Ground-state bootstrap of a soft mode with three components

On the whole of ℝ³, with ħ = 1, H = ½(p_x² + p_y² + p_z²) + V and
  V = −(x² + y² + z²) + 0.25(x² + y² + z²)² + 0.5(x²y² + x²z² + y²z²) − 0.5x² − 3xy.
Bound the ground energy E₀ on both sides.

Bounds, including derived ones, are rounded outwards (lower ones down, upper ones up). Widths, growth factors and percentages come from the printed numbers.

Expanded, V = 0.25x⁴ + x²y² + x²z² + 0.25y⁴ + y²z² + 0.25z⁴ − 1.5x² − 3xy − y² − z². The ground state is invariant under z → −z and (x, y) → (−x, −y). The partial derivatives of V are
  V_x = x³ + 2xy² + 2xz² − 3x − 3y
  V_y = 2x²y + y³ + 2yz² − 3x − 2y
  V_z = 2x²z + 2y²z + z³ − 2z
Stationarity, ⟨[H, O]⟩ = 0, gives
  O = xp_x: ⟨p_x²⟩ = ⟨x⁴⟩ + 2⟨x²y²⟩ + 2⟨x²z²⟩ − 3⟨x²⟩ − 3⟨xy⟩
  O = yp_y: ⟨p_y²⟩ = 2⟨x²y²⟩ + ⟨y⁴⟩ + 2⟨y²z²⟩ − 3⟨xy⟩ − 2⟨y²⟩
  O = zp_z: ⟨p_z²⟩ = 2⟨x²z²⟩ + 2⟨y²z²⟩ + ⟨z⁴⟩ − 2⟨z²⟩
  O = xp_y − yp_x: ⟨x³y⟩ − ⟨xy³⟩ − 3⟨x²⟩ + ⟨xy⟩ + 3⟨y²⟩ = 0
So E₀ = ⟨ε⟩, with ε = 0.75x⁴ + 3x²y² + 3x²z² + 0.75y⁴ + 3y²z² + 0.75z⁴ − 3x² − 6xy − 2y² − 2z².

Every state has ⟨O†O⟩ ≥ 0, and the ground state also has ⟨O†[H, O]⟩ ≥ 0, as O cannot lower its energy. For O = ∂_x + W, with a polynomial W, these are ⟨P⟩ ≥ 0 and ⟨N⟩ ≥ 0, where
  P = xV_x + W² − W_x, N = ½V_xx − 2WV_x + 0.5|∇W|², and likewise in the other variables.

From below:
  O = ∂_x + 0.7x − 0.7y: P₁ = x⁴ + 2x²y² + 2x²z² − 2.51x² − 3.98xy + 0.49y² − 0.7
  O = ∂_y − 0.7x + 1.2y: P₂ = 2x²y² + y⁴ + 2y²z² + 0.49x² − 4.68xy − 0.56y² − 1.2
  O = ∂_z + 1.6z: P₃ = 2x²z² + 2y²z² + z⁴ + 0.56z² − 1.6
  ε − 0.5P₁ − 0.5P₂ − 0.5P₃ = 0.25x⁴ + x²y² + x²z² + 0.25y⁴ + y²z² + 0.25z⁴ − 1.99x² − 1.67xy − 1.965y² − 2.28z² + 1.75
This equals −3.65 + Σ vᵀGv, where the positive pivots of G's Gaussian elimination show that it is a sum of squares:
  v = (z², y², xy, x², 1), G = [0.25, 0.21, 0.18, 0.21, −1.14; 0.21, 0.25, 0, 0.24, −0.9825; 0.18, 0, 0.52, 0, −0.835; 0.21, 0.24, 0, 0.25, −0.995; −1.14, −0.9825, −0.835, −0.995, 5.4], pivots ≈ 0.25, 0.074, 0.080, 0.013, 0.060
  v = (yz, xz), G = [0.58, −0.18; −0.18, 0.58], pivots ≈ 0.58, 0.52
Hence E₀ ≥ −3.65.

From above:
  O = ∂_x + 1.3x − 0.2y: N₄ = −2.6x⁴ + 0.4x³y − 5.2x²y² − 5.2x²z² + 0.8xy³ + 0.8xyz² + 9.3x² + 6.6xy − 0.2y² + z² − 0.635
  O = ∂_y − 0.2x + 1.7y: N₅ = 0.8x³y − 6.8x²y² + 0.4xy³ + 0.8xyz² − 3.4y⁴ − 6.8y²z² − 0.2x² + 9.4xy + 8.3y² + z² + 0.465
  O = ∂_z + 2.2z: N₆ = −8.8x²z² − 8.8y²z² − 4.4z⁴ + x² + y² + 10.3z² + 1.42
  −ε − 0.34N₄ − 0.26N₅ − 0.2N₆ = 0.134x⁴ − 0.344x³y + 0.536x²y² + 0.528x²z² − 0.376xy³ − 0.48xyz² + 0.134y⁴ + 0.528y²z² + 0.13z⁴ − 0.31x² + 1.312xy − 0.29y² − 0.66z² − 0.189
This equals −1.1 + 0.24y² + Σ vᵀGv:
  v = (z², y², xy, x², 1), G = [0.13, 0.104, −0.26, 0.059, −0.33; 0.104, 0.134, −0.188, −0.011, −0.265; −0.26, −0.188, 0.558, −0.172, 0.656; 0.059, −0.011, −0.172, 0.134, −0.155; −0.33, −0.265, 0.656, −0.155, 0.911], pivots ≈ 0.13, 0.051, 0.030, 0.0085, 0.061
  v = (yz, xz), G = [0.32, 0.02; 0.02, 0.41], pivots ≈ 0.32, 0.41
Hence E₀ ≤ 1.1.

Give weight 1 to x, y and z and weight 2 to each momentum. Both conditions, for all O up to a total weight, and stationarity, for products of two such O, form a semidefinite program in the moments. Its least and greatest ⟨H⟩ bound E₀, and its duals are checked exactly. The width between the bounds is relative to the zero-point energy, E₀ − min V ≈ 3.58.

constraints | free moments | lower | upper | width | seconds
⟨V⟩ with position moments only | 13 | −5.2294 | none | — | 0.03
weight 2, without ⟨O†[H, O]⟩ ≥ 0 | 12 | −3.56 | none | — | 0.04
weight 2 (13 operators) | 12 | −3.56 | 0.55 | 1.1 | 0.06
weight 3 (32 operators) | 32 | −1.81 | −0.21 | 0.45 | 0.2
weight 4 (71 operators) | 65 | −1.660 | −1.45 | 0.059 | 0.9
weight 5 (140 operators) | 129 | −1.6467 | −1.629 | 0.0049 | 6
weight 6 (259 operators) | 225 | −1.645533 | −1.6364 | 0.0026 | 61

Trial states give E₀ ≤ −1.548 (Hartree product) and E₀ ≤ −1.645504 (24 oscillator states a variable). The bootstrap's upper bound passes the first at weight 5.

With constraints left out at weight 4, each bound's distance from the opposite end of the best interval, [−1.645533, −1.645504], grows by the factor in brackets:

restriction | lower | upper
momenta appear in no product | −2.22 (×40) | 0.22 (×9.5)
no O above weight 2 mixes three variables | −1.660 (×1.0) | −1.41 (×1.2)
⟨O†[H, O]⟩ ≥ 0 only to weight 3, stationarity kept | −1.81 (×11) | −0.21 (×7.3)
⟨O†O⟩ only to weight 3 | −1.78 (×9.3) | −1.00 (×3.3)
no O of weight 4 acts on z | −1.674 (×2.0) | −0.79 (×4.4)

The same constraints bound other means. The further columns are uncertified.

mean of | certified at weight 4 | a loose optimum at weight 2, without ⟨O†[H, O]⟩ ≥ 0 | Hartree product state
x² | [1.78, 2.02] | 2.40 | 1.99
y² | [1.11, 1.25] | 1.34 | 1.19
z² | [0.233, 0.292] | 0.31 | 0.22
xy | [1.14, 1.32] | 1.49 | 1.32
y²z² | [0.256, 0.272] | 0 within 10⁻⁴ | 0.27
x²z² | [0.394, 0.433] | 0 within 10⁻⁴ | 0.44
x⁴ | [4.95, 5.73] | 7.25 | 5.46
p_x² | [0.93, 1.16] | 0.34 | 1.18

The covariance of x and y is in [1.14, 1.32], so they are correlated. The variance of x is at least 1.78, so the dipole sum rule makes its polarizability at least 4 × 1.78² ≥ 12.673. A Gaussian with variances 0.21, 0.2 and 0.22, centred at (−1.3, −0.99, 0), gives E₀ ≤ −1.522, above the best upper bound by 3.4% of the zero-point energy.